Testing whether energies add for a particle on the 3-sphere

(a) A particle on the unit 3-sphere has H = −∇² + V with V = 16 cos θ − 2 cos²θ (ħ²/2m = 1), where θ is the angle from a pole. E₀ is its lowest energy. The ground state has no node, so work among functions of θ alone. Here ∇²ψ = ψ″ + 2ψ′ cot θ, with weight sin²θ. With c = cos θ ∈ [−1, 1], V = 16c − 2c². Let e₁ and e₂ be the corresponding energies with V replaced by V₁ = −2c² and by V₂ = 16c. Prove or refute the claim E₀ ≥ e₁ + e₂.
(b) As in (a), with V = 16 cos θ − 6 cos²θ (which becomes 16c − 6c²) and V₁ = −6c².
(c) As in (a), with V = 16 cos θ − 16 cos²θ (which becomes 16c − 16c²) and V₁ = −16c².

Bounds are rounded outwards (lower ones down, upper ones up). Percentages and bounds on e₁ + e₂ come from the rounded numbers as printed.

(a) Adding the two Hamiltonians counts the kinetic energy twice, so the claim is not automatic. For real W(θ), integrating ‖ψ′ + Wψ‖² by parts gives H = A†A + U, with A = d/dθ + W and U = V + div W − W², where div W = W′ + 2W cot θ. As A†A ≥ 0, H ≥ inf U, and a number lies under U if the difference can be written with no negative term.

For V₁. With W = ac sin θ, U = a²c⁴ + (−a² + 4a − 2)c² − a, and inf U is largest near a = 0.527. For W = (c/2) sin θ,
  div W = 2c² − 1/2 and W² = c²/4 − c⁴/4
  U = c⁴/4 − c²/4 − 1/2
  U + 9/16 = c⁴/4 − c²/4 + 1/16 = (1/4)(c² − 1/2)² ≥ 0
so e₁ ≥ −9/16 = −0.5625.

For V₂. With W = (bc + a) sin θ, U = b²c⁴ + 2abc³ + (a² − b² + 4b)c² + (−2ab + 3a + 16)c − a² − b, and inf U is largest near a = −2.92 and b = −0.549. For W = (−c/2 − 23/8) sin θ,
  div W = −2c² − 69c/8 + 1/2 and W² = −c⁴/4 − 23c³/8 − 513c²/64 + 23c/8 + 529/64
  U = c⁴/4 + 23c³/8 + 385c²/64 + 9c/2 − 497/64
  U + 89/10 = (c + 2/3)²[(c + 1)(c/4 + 55/24) + 43/192] + (7c/432 + 47/2880) ≥ 0
so e₂ ≥ −89/10 = −8.9.

For V. Take ψ = 1 − 5c + 5c², so that ψ′ = (5 − 10c) sin θ. Averaging over the normalized measure, ⟨cⁿ⁺²⟩/⟨cⁿ⟩ = (n + 1)/(n + 4) and odd moments vanish, so ⟨c²⟩ = 1/4, ⟨c⁴⟩ = 1/8 and ⟨c⁶⟩ = 5/64. Then
  norm = ⟨25c⁴ − 50c³ + 35c² − 10c + 1⟩ = 25/8 + 35/4 + 1 = 103/8
  kinetic = ⟨−100c⁴ + 100c³ + 75c² − 100c + 25⟩ = −25/2 + 75/4 + 25 = 125/4
  potential = ⟨−50c⁶ + 500c⁵ − 870c⁴ + 580c³ − 162c² + 16c⟩ = −125/32 − 435/4 − 81/2 = −4901/32
and E₀ ≤ (125/4 − 4901/32)/(103/8) = −3901/412 < −9.4684.

So E₀ ≤ −9.4684 < −9.4625 ≤ e₁ + e₂, and the claim is false. Numerically (uncertified) e₁ ≈ −0.53323, e₂ ≈ −8.84129 and E₀ ≈ −10.02620, so the sum is off by 8.2% of the zero-point energy (7.97).

(b) For V₁. With W = ac sin θ, U = a²c⁴ + (−a² + 4a − 6)c² − a, and inf U is largest near a = 1.57. For W = (3c/2) sin θ,
  div W = 6c² − 3/2 and W² = 9c²/4 − 9c⁴/4
  U = 9c⁴/4 − 9c²/4 − 3/2
  U + 33/16 = 9c⁴/4 − 9c²/4 + 9/16 = (9/4)(c² − 1/2)² ≥ 0
so e₁ ≥ −33/16 > −2.07.

For V₂. With W = a sin θ, U = a²c² + (3a + 16)c − a², and inf U is largest near a = −2.43. For W = −(5/2) sin θ,
  div W = −15c/2 and W² = 25/4 − 25c²/4
  U = 25c²/4 + 17c/2 − 25/4
  U + 457/50 = 25c²/4 + 17c/2 + 289/100 = (25/4)(c + 17/25)² ≥ 0
so e₂ ≥ −457/50 = −9.14.

For V. Take ψ = 1 − 7c + 8c², so that ψ′ = (7 − 16c) sin θ. Averaging over the normalized measure, ⟨cⁿ⁺²⟩/⟨cⁿ⟩ = (n + 1)/(n + 4) and odd moments vanish, so ⟨c²⟩ = 1/4, ⟨c⁴⟩ = 1/8 and ⟨c⁶⟩ = 5/64. Then
  norm = ⟨64c⁴ − 112c³ + 65c² − 14c + 1⟩ = 8 + 65/4 + 1 = 101/4
  kinetic = ⟨−256c⁴ + 224c³ + 207c² − 224c + 49⟩ = −32 + 207/4 + 49 = 275/4
  potential = ⟨−384c⁶ + 1696c⁵ − 2182c⁴ + 1124c³ − 230c² + 16c⟩ = −30 − 1091/4 − 115/2 = −1441/4
and E₀ ≤ (275/4 − 1441/4)/(101/4) = −1166/101 < −11.54.

So E₀ ≤ −11.54 < −11.21 ≤ e₁ + e₂, and the claim is false. Numerically (uncertified) e₁ ≈ −1.834, e₂ ≈ −8.841 and E₀ ≈ −12.520, so the sum is off by 19% of the zero-point energy (9.48).

(c) For V₁. With W = ac sin θ, U = a²c⁴ + (−a² + 4a − 16)c² − a, and inf U is largest near a = 3.29. For W = 3c sin θ,
  div W = 12c² − 3 and W² = 9c² − 9c⁴
  U = 9c⁴ − 13c² − 3
  U + 277/36 = 9c⁴ − 13c² + 169/36 = 9(c² − 13/18)² ≥ 0
so e₁ ≥ −277/36 > −7.70.

For V₂. With W = a sin θ, U = a²c² + (3a + 16)c − a², and inf U is largest near a = −2.43. For W = −(5/2) sin θ,
  div W = −15c/2 and W² = 25/4 − 25c²/4
  U = 25c²/4 + 17c/2 − 25/4
  U + 457/50 = 25c²/4 + 17c/2 + 289/100 = (25/4)(c + 17/25)² ≥ 0
so e₂ ≥ −457/50 = −9.14.

For V. Take ψ = 1 − 12c + 16c², so that ψ′ = (12 − 32c) sin θ. Averaging over the normalized measure, ⟨cⁿ⁺²⟩/⟨cⁿ⟩ = (n + 1)/(n + 4) and odd moments vanish, so ⟨c²⟩ = 1/4, ⟨c⁴⟩ = 1/8 and ⟨c⁶⟩ = 5/64. Then
  norm = ⟨256c⁴ − 384c³ + 176c² − 24c + 1⟩ = 32 + 44 + 1 = 77
  kinetic = ⟨−1024c⁴ + 768c³ + 880c² − 768c + 144⟩ = −128 + 220 + 144 = 236
  potential = ⟨−4096c⁶ + 10240c⁵ − 8960c⁴ + 3200c³ − 400c² + 16c⟩ = −320 − 1120 − 100 = −1540
and E₀ ≤ (236 − 1540)/77 = −1304/77 < −16.93.

So E₀ ≤ −16.93 < −16.84 ≤ e₁ + e₂, and the claim is false. Numerically (uncertified) e₁ ≈ −6.682, e₂ ≈ −8.841 and E₀ ≈ −19.300, so the sum is off by 30% of the zero-point energy (12.7).